# A lower bound from separate bonds, with squares for the couplings between them: 6 electrons in 5 orbitals of the cation C=[NH+]Cl

The cation CH₃ClN⁺ (SMILES C=[NH+]Cl). Bond lengths in Å: C–N 1.26; N–H6 1.03. We keep 6 electrons in 5 atom-centred combinations of RHF/6-31G orbitals, and freeze the other 26. They are 1 = sp(N→H6), 2 = s(H6), 3 = p(C), 4 = p(N), 5 = p(Cl). Only the Coulomb integrals (pp|qq) and the larger exchange integrals (pq|pq) are kept, and the mean field of the others is included in h.

H = Σ h_pq E_pq + ½ Σ (pq|rs) (E_pq E_rs − δ_qr E_ps), where E_pq = a†_p↑ a_q↑ + a†_p↓ a_q↓. It is defined by these rounded integrals, in units of 10 millihartree, with h_pq = h_qp and (pq|rs) = (qp|rs) = (rs|pq). Any others are zero.
h11 = −339, h22 = −231, h33 = −196, h44 = −309, h55 = −225, h12 = −43, h34 = −15, h45 = −8
(11|11) = 95, (11|22) = 53, (11|33) = 33, (11|44) = 73, (11|55) = 27, (22|22) = 79, (22|33) = 24, (22|44) = 41, (22|55) = 21, (33|33) = 63, (33|44) = 35, (33|55) = 19, (44|44) = 74, (44|55) = 28, (55|55) = 55
(14|14) = 8

Proved bounds are rounded outwards, the gaps between them come from the printed numbers, and a number after “at most” is rounded up. Means, estimates and other approximate numbers below are rounded one at a time, so a list of them can miss its exact total in the last digit, and one that shows as zero may just be small. The bounds and gains that are used to compare choices come from unrounded coefficients, so a proof with rounded ones can differ from them. Choices that are combined are tuned again together, so their gains do not simply add.

The aim is to bound the lowest energy E of 6 electrons from below, while solving nothing larger than two orbitals. Write E12 for E_pq with p = 1 and q = 2, n1 = E11, T12 = E12 + E21, d1 = n1 (n1 − 1)/2 for double occupation, and |X|² = X†X.

An exchange integral K = (pq|pq) contributes −½ K n_p n_q − 2K S_p·S_q + K P_pq to H, where S_p is the spin in orbital p and P_pq = (E_pq² + E_qp²)/2 moves a pair. Between fragments, count its first term as part of the Coulomb repulsion.

## Choosing the fragments

Keep together pairs of orbitals that form bonds in the Hartree–Fock state, and give each fragment the number of electrons that it has there, rounded:
A: orbitals 1 and 2, joined by h12 = −43, with two electrons
B: orbitals 3 and 4, joined by h34 = −15, with two electrons
C: orbital 5, with two electrons
Solving each bond in the mean field of the rest gives occupations near m = (1.3, 0.7, 0.6, 1.4, 2). The potential that these put on each orbital from the other fragments is (170.4, 113.8, 97.7, 174.4, 100.4). Measure each fragment's excess of electrons Q, and each bond's dipole D, from them:
QA = n1 + n2 − 2, QB = n3 + n4 − 2, QC = n5 − 2
DA = (n1 − n2)/2 − 0.3, DB = (n3 − n4)/2 + 0.4

Then, with the mean field's double counting as the constant,
H = −402.38 + HA + HB + HC + W − 8 T45 − 16 S1·S4 + 8 P14
HA = −168.6 n1 − 117.2 n2 + 95 d1 + 79 d2 + 53 n1 n2 − 43 T12
HB = −98.3 n3 − 134.6 n4 + 63 d3 + 74 d4 + 35 n3 n4 − 15 T34
HC = −124.6 n5 + 55 d5
W = 41.75 QA QB + 24 QA QC − 26.5 QA DB + 23.5 QB QC + 18.5 QB DA + 6 QC DA − 9 QC DB − 19 DA DB

## A trial state

Each bond's lowest singlet comes from a 3 × 3 matrix. With the electrons created in the order of their orbitals, up before down, the fragments' states are close to
φA = 50|20⟩ + 39|↑↓⟩ − 39|↓↑⟩ + 22|02⟩, with ⟨HA⟩ ≈ −310.63 and ⟨DA²⟩ ≈ 0.38
φB = 15|20⟩ + 43|↑↓⟩ − 43|↓↑⟩ + 50|02⟩, with ⟨HB⟩ ≈ −220.71 and ⟨DB²⟩ ≈ 0.30
φC = |2⟩, with ⟨HC⟩ ≈ −194.20
From the unrounded means, their product Φ has an energy of about −1127.95. Mixing in a little of what the couplings do to it, in amounts that are tuned numerically with the whole of H, gives
ψ = (1 + 0.11 DA DB − 0.03 E35 + 0.16 E45) Φ
and summing exactly over its determinants shows that E ≤ −1129.28.

## A first bound

Each T lies between −2 and 2, so the hops between fragments contribute at least −16. Each P_pq − 2 S_p·S_q is at least −1, as its two parts act on different occupations, so the exchange contributes at least −8. W has only cross terms, and since 2xy ≥ −x² − y², it becomes a sum of squares once enough of each Q² and D² is added. What is added is subtracted from that fragment's Hamiltonian. The amounts are tuned numerically. A Q² costs nothing so long as the fragment still prefers its own number of electrons, but a D² costs its mean value, so the tuning keeps those small.

Completing squares exactly, with the last Q eliminated, confirms that
W + 54.8 QA² + 31.9 QB² + 22 QC² + 14.2 DA² + 17.2 DB² ≥ 0.
Subtract from each fragment's Hamiltonian all the terms that were added for it to complete squares, and also μQ, with μ = −47, which changes nothing as the Q add up to zero. Its lowest levels with each number of electrons, rounded down, are then these.

| fragment | 0 | 1 | 2 | 3 | 4 |
| --- | --- | --- | --- | --- | --- |
| A | −314.48 | −297.58 | −316.24 | −293.38 | −312.08 |
| B | −224.36 | −221.17 | −226.33 | −218.88 | −225.16 |
| C | −182.00 | −193.60 | −194.20 | none | none |

Adding the lowest of each gives E ≥ −402.38 − 16 − 8 − 316.24 − 226.33 − 194.2 = −1163.15.

The lower bound is at most 33.87 below the upper bound. Evaluating each nonnegative part in ψ shows where that slack lies.

| part | slack |
| --- | --- |
| the bound on the hops | 13.98 |
| the bound on the exchange | 8.00 |
| the quadratic form | 10.88 |
| fragment A, above its lowest level | 0.30 |
| fragment B, above its lowest level | 0.70 |
| fragment C, above its lowest level | 0.02 |
| rounding of the total and of the rows above | −0.01 |

## What to improve

The couplings lower the energy from Φ to ψ by only about 1.33, as they act at second order, while this bound pays for them at first order. The cure is to use squares whose large part gives zero on Φ.

For the hops, it may help to use each bond's bonding and antibonding orbitals, which are nearly full and nearly empty unless the bond is stretched. Name them after the bond, with a star for antibonding. Before normalizing, simple ones are
A = (4, 3) and A* = (3, −4) on orbitals 1 and 2, with ⟨nA*⟩ ≈ 0.01 in φA
B = (3, 4) and B* = (4, −3) on orbitals 3 and 4, with ⟨nB*⟩ ≈ 0.07 in φB
Between the normalized orbitals, the hops are
−6.4 T(B, 5) + 4.8 T(B*, 5)

With the best coefficients, better squares would gain this much (computed, not proved).

| better squares for | gain |
| --- | --- |
| the hops as they stand | 13.00 |
| the hops in terms of bonding and antibonding orbitals | 12.00 |
| the exchange | 5.80 |
| the dipoles | 9.61 |

Combined with the exchange and the dipoles, the two ways of treating the hops would gain about 30.59 and 29.47 in all, when tuned together. Treat the hops as they stand, the exchange and the dipoles.

Besides rounding, two things can make a proof fall short: its tuning leaves safety margins, and it doesn't split a coupling between two fragments if either unrounded part would be under a fifth of it.

## Squares for the charge transfer

Let [Q > 0] and [Q < 0] project on too many and too few electrons in the fragment of orbital p. Removing an electron from p either starts from Q > 0 or ends at Q < 0, so, summing over spin,
|α a_p [Q > 0] + τ a_q|²/α + |α′ a_p† [Q < 0] − τ a_q†|²/α′ = τ T_pq + α n_p [Q > 0] + (τ²/α) n_q + α′ (2 − n_p) [Q < 0] + (τ²/α′)(2 − n_q).
The terms with α and α′ act only on ionized fragments, whose levels have room to come down. A hop's coefficient can be split into a part τ for each of its ends, to use the room in both fragments. With tuned values, and rounding up,
−8 T45 + 27.2(2 − n5) [QC < 0] + 2.36(2 − n4) ≥ 0

## Squares for the exchange

The spin S_p of one orbital in a bond turns the bond's singlet into its triplet. So does the anti-Hermitian spin current S_pq − S_qp, where S_pq = ½ a_p† σ a_q with σ the Pauli matrices. A combination Y of the two annihilates the singlet if, apart from its sign, the current's coefficient is the covalent amplitude divided by the sum of the ionic ones. Rounding that gives
Y1 = S1 − 0.54(S12 − S21)

For a spin S_r in another fragment, summing over components, |α Y_p + ½ τ S_r|²/α = τ S_p·S_r + α |Y_p|² + (τ²/4α) S_r², and α can grow until an excited level of p's fragment comes down to its ground state. With tuned values, and rounding up,
−16 S1·S4 + 58|Y1|² + 1.11 S4² ≥ 0

Removing a pair from orbital p, with b_p = a_p↓ a_p↑, either starts from Q > 0 in its fragment or ends at Q < −1. With brackets for the projectors on these, and e_p = 1 − n_p + d_p for an empty orbital, the squares |α b_p [Q > 0] + τ b_q|²/α + |α′ b_p† [Q < −1] + τ b_q†|²/α′ give, after rounding up,
8 P14 + 42.4 d1 [QA > 0] + 1.51 d4 + 81 e1 [QA < −1] + 0.8 e4 ≥ 0

## Squares for the dispersion

Give half of each product of two dipoles to each of its bonds. The terms of W with a dipole are then Σ D V, where the fields are
VA = 18.5 QB + 6 QC − 9.5 DB
VB = −26.5 QA − 9 QC − 9.5 DA
D doesn't vanish on a bond's state φ, but the anti-Hermitian current E_pq − E_qp excites φ in nearly the same way. So R = D + y (E_pq − E_qp) nearly annihilates it, when y minimizes the length of Rφ:
RA = DA − 0.41(E12 − E21), with ⟨|RA|²⟩ ≈ 0.003 in φA
RB = DB − 0.32(E34 − E43), with ⟨|RB|²⟩ ≈ 0.019 in φB
The current drops out of the cross term of the square w |R + V/2w|² = w |R|² + D V + V²/4w, because it commutes with V. That replaces D V by −V²/4w, a polarization energy, and subtracts w |R|² from the bond's Hamiltonian. So w can grow until that brings one of the bond's other levels down to φ. Tuning all the coefficients together gives w = 36.5 for A and w = 24.5 for B. What is left of W is its terms with two Q, which we call W′.

## The improved bound

Completing squares exactly, with the last Q eliminated, confirms that
W′ − VA²/146 − VB²/98 + 35.4 QA² + 28.1 QB² + 1.8 DA² + 1.2 DB² ≥ 0.
Subtract from each fragment's Hamiltonian all the terms that were added for it to complete squares, and also μQ, with μ = −42, which changes nothing as the Q add up to zero. Its lowest levels with each number of electrons, rounded down, are then these.

| fragment | 0 | 1 | 2 | 3 | 4 |
| --- | --- | --- | --- | --- | --- |
| A | −310.05 | −310.14 | −311.59 | −311.16 | −289.05 |
| B | −206.04 | −213.77 | −224.35 | −219.67 | −222.83 |
| C | −138.40 | −193.80 | −194.20 | none | none |

Adding the lowest of each gives E ≥ −402.38 − 311.59 − 224.35 − 194.2 = −1132.52.

The lower bound is at most 3.24 below the upper bound. Evaluating each nonnegative part in ψ shows where that slack lies.

| part | slack |
| --- | --- |
| the squares for T45 | 0.17 |
| the squares for S1·S4 | 0.48 |
| the squares for P14 | 0.63 |
| the square with RA | 0.18 |
| the square with RB | 0.63 |
| the quadratic form | 0.58 |
| fragment A, above its lowest level | 0.19 |
| fragment B, above its lowest level | 0.36 |
| fragment C, above its lowest level | 0.01 |
| rounding of the total and of the rows above | 0.01 |

## Result

So −1132.52 ≤ E ≤ −1129.28 is proved for this Hamiltonian. The window is 3.24 wide (about 32 millihartree). Diagonalizing in floating point gives E ≈ −1129.48, which isn't part of the proof.